Error bounds on the B–C midpoint density in BCN

BCN is linear, in the order B–C–N along z. It has B–C = 1.57 Å and C–N = 1.16 Å. Ĥ is the Coulomb Hamiltonian of 8 electrons (10 more are frozen) in 9 orbitals: 6σ² 1π⁴ 7σ² of Hartree–Fock (RHF) in cc-pVDZ, and the lowest 5 of the 6 virtual combinations closest to the STO-3G space. Its rounded integrals define a finite-basis problem, not the continuum one. Energies are in mEh, with totals counted from E(RHF) = −116.883 Eh. The Fock levels are 6σ −613 (89% on N), 1π −519 (50% on N), 7σ −395 (93% on B), 2π 89 (74% on B), 3π 347 (46% on C) and 8σ 495 (55% on B). Percentages are uncertified weights of orbitals on atoms and, below, of vectors in excitations i → a of the RHF determinant (only the largest are listed).

ψ is the lowest of 1386 ¹A₁ states (in C₂v), and A is the B–C midpoint density, the density of all electrons halfway between those nuclei (in a₀⁻³). Operators are projected on these states. Enclose ⟨A⟩ in ψ from the means E, a and standard deviations σ, Δ of Ĥ, A in trial states φ: the normalized Møller–Plesset wavefunctions through a given order. A sharp floor under the second level may be used. Bounds are rounded outwards. Widths are taken from the printed bounds; other table entries, intermediate steps and diagnostics use unrounded values.

As an exception, ratios quoted in the text come from the printed numbers. Bounds on sin θ are rounded up, and the worst-case cos θ down.

The one-electron matrix of A has the rounded eigenvalues 0 (×8), 0.02519, and the frozen electrons add 0.17583. Filling the unrounded ones from either end with 4 pairs gives A₋ = 0.1758 ≤ A ≤ A₊ = 0.2263. Shell by shell, RHF gives 0.17583 (frozen electrons) + 2×0.00627 (6σ) + 2×0.01076 (7σ) ≈ 0.2099. The determinant's Δ² = 2×0.00937² (7σ → 8σ) + 2×0.00715² (6σ → 8σ) ≈ 0.0167², and its σ² = 365² is 39% 1π² → 3π², 28% 1π² → 2π 3π and 12% 1π² → 2π². The second ¹A₁ level (71% 1π → 2π), rounded down, is β = 202. A verified Cholesky factorization of Ĥ − β plus a rank-one term proves that only ψ lies below it (this step needs the whole matrix, and is not timed below).

Write ψ = φ cos θ + χ sin θ, with χ ⊥ φ. Any admixture of levels above β adds to the spread of φ's energy, so (Temple, Eckart) tan θ ≤ σ/(β − E), which for order 1 is 129.3/(202 + 96.5): at worst, sin θ = 0.398 and cos θ = 0.9173. If B ⪰ 0 has mean b in φ, Cauchy–Schwarz gives ⟨B⟩ ≥ ⟨ψ|B|φ⟩²/b ≥ (b cos θ − Δ sin θ)²/b for a positive bracket (Weinhold). Here a = 0.20976 and Δ = 0.01641. For B = A − 0.1758 the bracket is 0.03396×0.9173 − 0.01641×0.398 = 0.02462, so ⟨A⟩ ≥ 0.1758 + 0.02462²/0.03396 ≈ 0.1936. For B = 0.2263 − A the bracket is 0.01654×0.9173 − 0.01641×0.398 = 0.00864, so ⟨A⟩ ≤ 0.2263 − 0.00864²/0.01654 ≈ 0.2218.

The same steps for each trial state, with the milliseconds taken to find it, give:
φ | dimension | ms | E | σ | a | Δ | sin θ ≤ | lower | upper
RHF | 1 | <0.1 | 0.0 | 365 | 0.20989 | 0.0167 | 0.875 | 0.1759 | A₊
order 1 | 68 | 1 | −96.5 | 129 | 0.20976 | 0.0164 | 0.398 | 0.1936 | 0.2218
order 2 | 726 | 3 | −108.1 | 69.5 | 0.20970 | 0.0164 | 0.219 | 0.2014 | 0.2168
order 3 | 1339 | 3 | −111.4 | 39.7 | 0.20942 | 0.0165 | 0.126 | 0.2048 | 0.2136
order 4 | 1386 | 4 | −112.4 | 27.8 | 0.20928 | 0.0166 | 0.0882 | 0.2061 | 0.2123
order 6 | 1386 | 5 | −112.8 | 24.8 | 0.20912 | 0.0167 | 0.0785 | 0.2063 | 0.2118
order 8 | 1386 | 7 | −112.8 | 32.1 | 0.20906 | 0.0167 | 0.102 | 0.2054 | 0.2125

Every interval contains the RHF value, 0.20989, so the direction of the correlation shift is not decided. The width at order 6 is 6.5 times 0.000849, the distance from RHF's 0.209892 to the uncertified true 0.209043.

Diagonalization (uncertified) gives E₀ = −112.96 and ⟨A⟩ = 0.209043, and locates the slack. For some of the trial states, the table compares the bound on sin θ that an exact E₀ would allow with the true value, and then shows what the error χ is made of and how much it changes ⟨A⟩:
φ | E − E₀ | Eckart's √((E − E₀)/(β − E₀)) | true sin θ | χ | unsigned cosine of χ and (A − a)φ | linear term, sin 2θ ⟨χ, Aφ⟩ | ⟨A⟩ − a
order 1 | 16 | 0.23 | 0.16 | 73% doubles | 0.080 | −0.00041 | −0.00072
order 2 | 4.9 | 0.13 | 0.090 | 72% doubles | 0.19 | −0.00055 | −0.00066
order 3 | 1.5 | 0.070 | 0.051 | 70% doubles | 0.20 | −0.00034 | −0.00038
order 4 | 0.53 | 0.041 | 0.029 | 66% doubles | 0.24 | −0.00023 | −0.00024
order 6 | 0.14 | 0.021 | 0.0096 | 49% doubles | 0.22 | −7.1×10⁻⁵ | −7.2×10⁻⁵

At order 2, the bound on sin θ is 2.4 times the truth: it allows for an error only 315 above E₀, while the root-mean-square excitation is 776. For order 2, (A − a)φ is 90% singles and χ mainly doubles, and taking the two as parallel overstates the linear term 5.3-fold.

With order 6's sin θ ≤ 0.0785, other observables are bounded too:
observable | range | RHF | a | Δ | lower | upper
occupation of 2π, the number of electrons in that shell | [0, 4] | 0 | 0.13 | 0.455 | 0.06 | 0.23
dipole moment μ_z, Σqz over all charges q, about the centre of nuclear charge (in D) | [−31.2, 61.2] | −0.5 | −0.6 | 5.92 | −1.8 | 0.8

Varying B–C, with new orbitals, order 6 gives:
B–C | β − E | σ | sin θ ≤ | range | a | Δ | lower | upper
1.40 Å | 293 | 14.7 | 0.0501 | [0.2409, 0.3069] | 0.2819 | 0.0226 | 0.2796 | 0.2843
1.57 Å | 315 | 24.8 | 0.0785 | [0.1758, 0.2263] | 0.2091 | 0.0167 | 0.2063 | 0.2118
1.80 Å | 312 | 41.5 | 0.132 | [0.112, 0.1536] | 0.1405 | 0.0132 | 0.1366 | 0.1440
2.10 Å | 276 | 67.7 | 0.238 | [0.0583, 0.0949] | 0.0839 | 0.0110 | 0.0776 | 0.0890
2.50 Å | 216 | 114 | 0.465 | [0.0194, 0.0503] | 0.0427 | 0.00812 | 0.0316 | 0.0492

So ⟨A⟩ falls at each step from 1.40 Å to 2.50 Å.